Sharing out the kinetic energy in HeH₄⁵⁺ as a piece of the face-centred cubic lattice

Nuclei 1–5, of charges 1, 2, 1, 1, 1, are fixed at (0,1,1), (1,1,0), (2,0,0), (2,1,1) and (3,2,1), in units of 0.8/√2. An electron in ℝ³, at distances r₁, …, r₅ from them, has H = −½Δ − 1/r₁ − 2/r₂ − 1/r₃ − 1/r₄ − 1/r₅ in atomic units. How well do fragments of fewer than 5 nuclei bound its ground energy E from below?

Bounds are rounded outwards (lower ones down, upper ones up). Gaps, and the percentages of them closed, come from the printed bounds.

The point group is C₁, and no two sites are equivalent. The distances are
site | to 1 | to 2 | to 3 | to 4 | to 5
1 | 0 | 0.8 | 1.39 | 1.13 | 1.79
2 | 0.8 | 0 | 0.8 | 0.8 | 1.39
3 | 1.39 | 0.8 | 0 | 0.8 | 1.39
4 | 1.13 | 0.8 | 0.8 | 0 | 0.8
5 | 1.79 | 1.39 | 1.39 | 0.8 | 0

If H is an average of Hamiltonians with charges on fewer sites, E is at least the average of their ground energies, since H's ground state is a trial state for each of these fragments. Single atoms do best with charge 6 each and the weights 1/6, 1/3, 1/6, 1/6 and 1/6, which gives E ≥ −18. For more sites, a search with linear programs picks weights, and charges in steps of 0.5. Beyond pairs it skips some sets of sites, favouring the most spread out. Pairs are certified in spheroidal coordinates, larger fragments by Birman–Schwinger.

With nearest-neighbour pairs:
−½Δ − 3/r₁ − 3/r₂ (sites 0.8 apart) ≥ −9.119, weight 1/3
−½Δ − 3/r₂ − 3/r₃ (sites 0.8 apart) ≥ −9.119, weight 1/3
−½Δ − 3/r₄ − 3/r₅ (sites 0.8 apart) ≥ −9.119, weight 1/3
The charges add up: (1/3)(3) = 1 on {1}; (1/3)(3) + (1/3)(3) = 2 on {2}; (1/3)(3) = 1 on {3}; (1/3)(3) = 1 on {4}; (1/3)(3) = 1 on {5}. So E ≥ −(1/3)(9.119) − (1/3)(9.119) − (1/3)(9.119) ≥ −9.119.

With all pairs:
−½Δ − 3/r₁ − 3/r₃ (sites 1.39 apart) ≥ −7.043, weight 1/3
−½Δ − 3/r₂ − 3/r₄ (sites 0.8 apart) ≥ −9.119, weight 1/3
−½Δ − 3/r₂ − 3/r₅ (sites 1.39 apart) ≥ −7.043, weight 1/3
The charges add up: (1/3)(3) = 1 on {1}; (1/3)(3) + (1/3)(3) = 2 on {2}; (1/3)(3) = 1 on {3}; (1/3)(3) = 1 on {4}; (1/3)(3) = 1 on {5}. So E ≥ −(1/3)(7.043) − (1/3)(9.119) − (1/3)(7.043) ≥ −7.735.

With triples:
−½Δ − 2/r₁ − 2/r₂ − 2/r₃ (sites 0.8, 1.39, 0.8 apart) ≥ −7.111, weight 13/55
−½Δ − 2.5/r₁ − 2/r₂ − 2.5/r₃ ≥ −8.612, weight 2/55
−½Δ − 2/r₁ − 2.5/r₂ − 3/r₅ (sites 0.8, 1.79, 1.39 apart) ≥ −8.144, weight 2/55
−½Δ − 2.5/r₁ − 2/r₃ − 2/r₄ (sites 1.39, 1.13, 0.8 apart) ≥ −7.253, weight 8/55
−½Δ − 2.5/r₂ − 2/r₃ − 2.5/r₅ (sites 0.8, 1.39, 1.39 apart) ≥ −7.896, weight 4/55
−½Δ − 2.5/r₂ − 1.5/r₄ − 1.5/r₅ (sites 0.8, 1.39, 0.8 apart) ≥ −6.439, weight 26/55
The charges add up: (13/55)(2) + (2/55)(2.5) + (2/55)(2) + (8/55)(2.5) = 1 on {1}; (13/55)(2) + (2/55)(2) + (2/55)(2.5) + (4/55)(2.5) + (26/55)(2.5) = 2 on {2}; (13/55)(2) + (2/55)(2.5) + (8/55)(2) + (4/55)(2) = 1 on {3}; (8/55)(2) + (26/55)(1.5) = 1 on {4}; (2/55)(3) + (4/55)(2.5) + (26/55)(1.5) = 1 on {5}. So E ≥ −(13/55)(7.111) − (2/55)(8.612) − (2/55)(8.144) − (8/55)(7.253) − (4/55)(7.896) − (26/55)(6.439) ≥ −6.964.

With quadruples:
−½Δ − 2/r₁ − 2/r₂ − 2/r₃ − 2/r₅ (sites 0.8, 1.39, 1.79, 0.8, 1.39, 1.39 apart) ≥ −8.572, weight 1/3
−½Δ − 1/r₁ − 2/r₂ − 1.5/r₄ − 0.5/r₅ (sites 0.8, 1.13, 1.79, 0.8, 1.39, 0.8 apart) ≥ −5.592, weight 1/3
−½Δ − 2/r₂ − 1/r₃ − 1.5/r₄ − 0.5/r₅ (sites 0.8, 0.8, 1.39, 0.8, 1.39, 0.8 apart) ≥ −5.777, weight 1/3
The charges add up: (1/3)(2) + (1/3)(1) = 1 on {1}; (1/3)(2) + (1/3)(2) + (1/3)(2) = 2 on {2}; (1/3)(2) + (1/3)(1) = 1 on {3}; (1/3)(1.5) + (1/3)(1.5) = 1 on {4}; (1/3)(2) + (1/3)(0.5) + (1/3)(0.5) = 1 on {5}. So E ≥ −(1/3)(8.572) − (1/3)(5.592) − (1/3)(5.777) ≥ −6.647.

All 5 nuclei together, with 8 Sturmian shells each, give −6.509 ≤ E ≤ −6.486 in 1.4 s. Gaps are measured from −6.486.
fragments | site sets tried | lower | gap/(−E) | previous gap closed | added time
atoms | 5 | −18 | 178% | – | –
nearest-neighbour pairs | 5 | −9.119 | 41% | 77% | 70 ms
all pairs | 10 | −7.735 | 19% | 53% | 0.2 s
triples | 7 | −6.964 | 7.4% | 62% | 16 s
quadruples | 4 | −6.647 | 2.5% | 66% | 18 s

By weight, the chosen pairs are 1.19 apart, against 1.11 over all 10 pairs. Searching again without one pair takes −7.735 to −8.196 for {2,5}, −7.965 for {1,3} and −7.965 for {2,4}. The pair bound lets each fragment choose its own state, with these uncertified moments:
state | ⟨−½Δ⟩ | ⟨1/r⟩ at 1 | ⟨1/r⟩ at 2 | ⟨1/r⟩ at 3 | ⟨1/r⟩ at 4 | ⟨1/r⟩ at 5
{1,3}, charges 3, 3 | 3.93 | 1.83 | – | 1.83 | – | –
{2,4}, charges 3, 3 | 4.81 | – | 2.32 | – | 2.32 | –
{2,5}, charges 3, 3 | 3.93 | – | 1.83 | – | – | 1.83
all 5 | 2.6 | 1.18 | 2.13 | 1.35 | 1.51 | 0.838
On average they pay 4.22 of kinetic energy for 12.0 of attraction, where the real state pays 2.6 for 9.1.

The nuclei repel by at least 14.32, so the −9.119 from nearest-neighbour pairs, unlike the atoms' bound, puts this geometry above −2, the energy of He⁺ and 4 distant bare nuclei.